Bazley's bounds for a two-electron quantum dot, with truncated Coulomb repulsion

Two electrons in ℝ² have H = ½(p₁² + p₂² + r₁² + r₂²) + V in oscillator units, with V = 2/(0.5 + r) at distance r. E is the lowest level with relative angular momentum 5 (a triplet) and an unexcited centre of mass.

Bounds are rounded outwards (lower ones down, upper ones up). Gaps come from the printed numbers.

Write the state as f(r) times the free r⁵ exp(−r²/4). On f, H = 7 + K + V, and means ⟨…⟩ have the weight r¹¹ exp(−r²/2). Here Krᵏ = k rᵏ − k(k + 10) rᵏ⁻², so Kr² = −24 + 2r² and Kr⁴ = −56r² + 4r⁴. ⟨Krᵏ⟩ = 0 and ⟨r⟩ = μ = (693/256)√(π/2) ≈ 3.392761 give ⟨r²⟩ = 12, ⟨r³⟩ = 13μ, ⟨r⁴⟩ = 168, ⟨r⁵⟩ = 195μ, ⟨r⁶⟩ = 2688, ⟨r⁷⟩ = 3315μ, ⟨r⁸⟩ = 48384 and ⟨r⁹⟩ = 62985μ.

K has eigenfunctions f₀ = 1, f₁ = 1 − (1/12)r² and f₂ = 1 − (1/6)r² + (1/168)r⁴, at 0, 2 and 4, and ⟨f₁²⟩ = ⟨1 − (1/6)r² + (1/144)r⁴⟩ = 1 − 2 + 7/6 = 1/6 and ⟨f₂²⟩ = ⟨1 − (1/3)r² + (5/126)r⁴ − (1/504)r⁶ + (1/28224)r⁸⟩ = 1 − 4 + 20/3 − 16/3 + 12/7 = 1/21. If P projects on the first n, Schwarz's inequality gives Bazley's V ≥ P(PV⁻¹P)⁻¹P. K plus this smaller operator is an n × n matrix with all other levels untouched, so its levels are lower bounds. V⁻¹ = (0.5 + r)/2 needs
⟨f₀|0.5 + r|f₀⟩ = ⟨1/2 + r⟩ = 1/2 + μ
⟨f₀|0.5 + r|f₁⟩ = ⟨1/2 + r − (1/24)r² − (1/12)r³⟩ = 1/2 + μ − 1/2 − (13/12)μ = −(1/12)μ
⟨f₁|0.5 + r|f₁⟩ = ⟨1/2 + r − (1/12)r² − (1/6)r³ + (1/288)r⁴ + (1/144)r⁵⟩ = 1/12 + (3/16)μ
⟨f₀|0.5 + r|f₂⟩ = ⟨1/2 + r − (1/12)r² − (1/6)r³ + (1/336)r⁴ + (1/168)r⁵⟩ = −(1/168)μ
⟨f₁|0.5 + r|f₂⟩ = ⟨1/2 + r − (1/8)r² − (1/4)r³ + (5/504)r⁴ + (5/252)r⁵ − (1/4032)r⁶ − (1/2016)r⁷⟩ = −(17/672)μ
⟨f₂|0.5 + r|f₂⟩ = ⟨1/2 + r − (1/6)r² − (1/3)r³ + (5/252)r⁴ + (5/126)r⁵ − (1/1008)r⁶ − (1/504)r⁷ + (1/56448)r⁸ + (1/28224)r⁹⟩ = 1/42 + (185/3136)μ.
Normalized, V⁻¹ ≈ [[1.946, −0.3463, −0.04627], [−0.3463, 2.158, −0.4817], [−0.04627, −0.4817, 2.352]], which is inverted before rounding.
n = 1 gives the level 2/(1/2 + μ) ≈ 0.514 < 2, so E − 7 ≥ 0.513.
For n = 2, inverting and adding K gives [[0.529, 0.085], [0.085, 2.477]], with lowest eigenvalue 1.503 − √(0.974² + 0.085²) ≈ 0.525 < 4, so E − 7 ≥ 0.525.
For n = 3, inverting and adding K gives [[0.5308, 0.0917, 0.0292], [0.0917, 2.5013, 0.1045], [0.0292, 0.1045, 4.4472]], with lowest eigenvalue 0.526 < 6, so E − 7 ≥ 0.526.

Rayleigh–Ritz in the same functions gives upper bounds. Here are the bounds on E − 7, with gaps relative to V's shift of this level, about 0.527.
n | lower | upper | gap
1 | 0.513 | 0.532 | 3.6%
2 | 0.5251 | 0.5270 | 0.36%
4 | 0.52661 | 0.52674 | 0.025%
8 | 0.5267186 | 0.5267235 | 0.00093%
16 | 0.52672317 | 0.52672331 | 2.7×10⁻⁵%
32 | 0.5267232975 | 0.5267232998 | 4.4×10⁻⁷%
Altogether 7.5267232975 ≤ E ≤ 7.5267232998.